A bulk donor with Rashba coupling, in a Zeeman field

In effective atomic units, H = ½p² + 0.6(σ_xp_y − σ_yp_x) − ½σ_z − 1/r, with Pauli matrices σ. Enclose E, the lowest level with J_z = L_z + σ_z/2 = −3/2 and odd parity in z, in the 3D continuum.

Bounds, including intermediate ones, are rounded outwards (lower ones down, upper ones up). Gaps and percentages come from the printed numbers.

Without the attraction, H₀ has the lowest band ½p² − √((0.6p_y)² + (0.6p_x)² + 0.5²). At its minimum the spin lies along the field, and the energy is E₀ = −0.5.

Absorbing the coupling into a matrix gauge field costs at most (0.36 + 0.36)/2, so the diamagnetic inequality in z > 0 gives E ≥ −0.125 − 0.36 − 0.5 = −0.985. Giving 0.225p² to the attraction puts its lowest level in this sector, n = 3, at −(1/18)/0.45. Then the band of H₀ − 0.225p² starts at −0.6²/1.1 − 0.55·0.5²/0.72 ≥ −0.51825. Together, E ≥ −0.64171. From above, the trial function r² e^(−λr) with nℓ, m, spin = 3d, −1, ↓ has ⟨H⟩ = 0.5λ² − (1/3)λ + 0.5, and λ = 0.33 gives E ≤ 0.44445.

To prove E ≥ ε, show that H − ε has no negative eigenvalue. For a share t of the kinetic energy, write H − ε = [t(p² + λ²)/2 − 1/r] + W. The bracket is diagonal in the Sturmians, which are Coulomb functions with the common exponent λ and ⟨1/r⟩ = 1. Its entries are tλn − 1, with n = radial nodes + ℓ + 1, so only the first few are negative. If W ≥ 0, then W ≥ WP(PWP)⁻¹PW for any projector P (Aronszajn), and with P on a few Sturmians that leaves a finite matrix. For one function φ, with w = ⟨s, Wφ⟩ on each Sturmian s, the determinant changes sign, so that one negative eigenvalue is lifted, if ⟨φ, Wφ⟩ + Σw²/(tλn − 1) < 0. Sturmians left out of a table have w = 0.

Take t = 0.44, λ = 0.6 and ε = −0.596. Then the band of H₀ − 0.22p² starts at −0.6²/1.12 − 0.56·0.5²/0.72 = −65/126. That is at least ε + tλ²/2 = −0.5168, so W ≥ 0. For the single Sturmian φ with nℓ, m, spin = 3d, −1, ↓,
  Wφ = [1.008/r + 0.416 + 0.6(σ_xp_y − σ_yp_x) − ½σ_z]φ.
The table has each operator's element between s and φ at λ = 1. By scaling, w is their sum with the weights 0.416/0.6 ≈ 0.69333, 0.6 and −0.5/0.6 ≈ −0.83333, plus 1.008 for s = φ.
s (nℓ, m, spin) | overlap | σ_xp_y − σ_yp_x | σ_z | w | tλn − 1 | w²/(tλn − 1)
3d, −1, ↓ | 3 | 0 | −3 | 5.588 | −0.208 | −150.1
4d, −1, ↓ | −√6/2 | 0 | √6/2 | −1.870 | 0.056 | 62.44
4f, −2, ↑ | 0 | −√6 | 0 | −1.470 | 0.056 | 38.59
The last column and ⟨φ, Wφ⟩ = 5.588 add up to −43 < 0. That lifts the bracket's only negative entry, so E ≥ −0.596.

Now P takes all Sturmians with n ≤ N. The upper bound is Rayleigh–Ritz's in the same shells, with its own λ, and both are checked in interval arithmetic.
N | functions | λ | t | lower | upper | gap/binding | seconds, given λ
3 | 1 | 0.6 | 0.44 | −0.60 | 0.5 | 18 | 0.009
4 | 3 | 0.6 | 0.41 | −0.584 | −0.5525 | 0.51 | 0.009
5 | 6 | 0.55 | 0.387 | −0.5652 | −0.5581 | 0.11 | 0.01
7 | 15 | 0.55 | 0.376 | −0.56219 | −0.56174 | 0.0073 | 0.01
9 | 28 | 0.55 | 0.375 | −0.5620303 | −0.562007 | 3.8e-4 | 0.01
12 | 55 | 0.55 | 0.375 | −0.56202235 | −0.56202206 | 4.7e-6 | 0.02
16 | 105 | 0.55 | 0.37 | −0.56202216962 | −0.56202216918 | 7.1e-9 | 0.02
The binding energy obeys 0.06202216918 ≤ E₀ − E ≤ 0.06202216962, and relative gaps use its lower end. The earlier lower bounds fall short of the best upper one by 682% (diamagnetic inequality), 128% (shared kinetic energy) and 55% (one-function projection).

Perturbation theory from −1/18 adds 0.5 at first order, and −0.72 (ℓ = 3) at second order. Its total, −0.276, is above the best upper bound by 461% of the binding energy.

Keeping only the lowest angular momenta, at N = 9 and the same λ, with t searched afresh:
max ℓ | its weight in ψ at N = 16 (uncertified) | lower | upper
2 | 0.0375 | −0.60 | 0.5
3 | 0.8754 | −0.587 | −0.5526
4 | 0.0145 | −0.5651 | −0.5581
5 | 0.0678 | −0.5644 | −0.56117
6 | 0.0013 | −0.56218 | −0.56174

The best Ritz function's moments (uncertified), with the first trial's in brackets, are ⟨1/r⟩ ≈ 0.118 (0.110), ⟨r⟩ ≈ 9.56 (10.6), ⟨σ_xp_y − σ_yp_x⟩ ≈ −0.188 (0) and ⟨σ_z⟩ ≈ 0.893 (−1.00).

Varying a factor on the coupling:
factor | E₀ | binding at least | at most
0.3 | −0.5 | 0.032695 | 0.032696
0.7 | −0.5 | 0.041378 | 0.041380
1 | −0.5 | 0.062022 | 0.062023
1.4 | −0.5300 | 0.121074 | 0.121077

The sector's lowest level of H + gσ_z is concave in g, and its slope is the mean ⟨σ_z⟩. So the chords between lower bounds at ±g and E ≤ −0.56202216918 enclose that mean.
g | lower at g | lower at −g | mean ≥ | ≤
0.1 | −0.47652541629 | −0.65380796762 | 0.854 | 0.918
0.01 | −0.55312078961 | −0.57098443190 | 0.8901 | 0.8963
0.002 | −0.56023689208 | −0.56380988164 | 0.8926 | 0.8939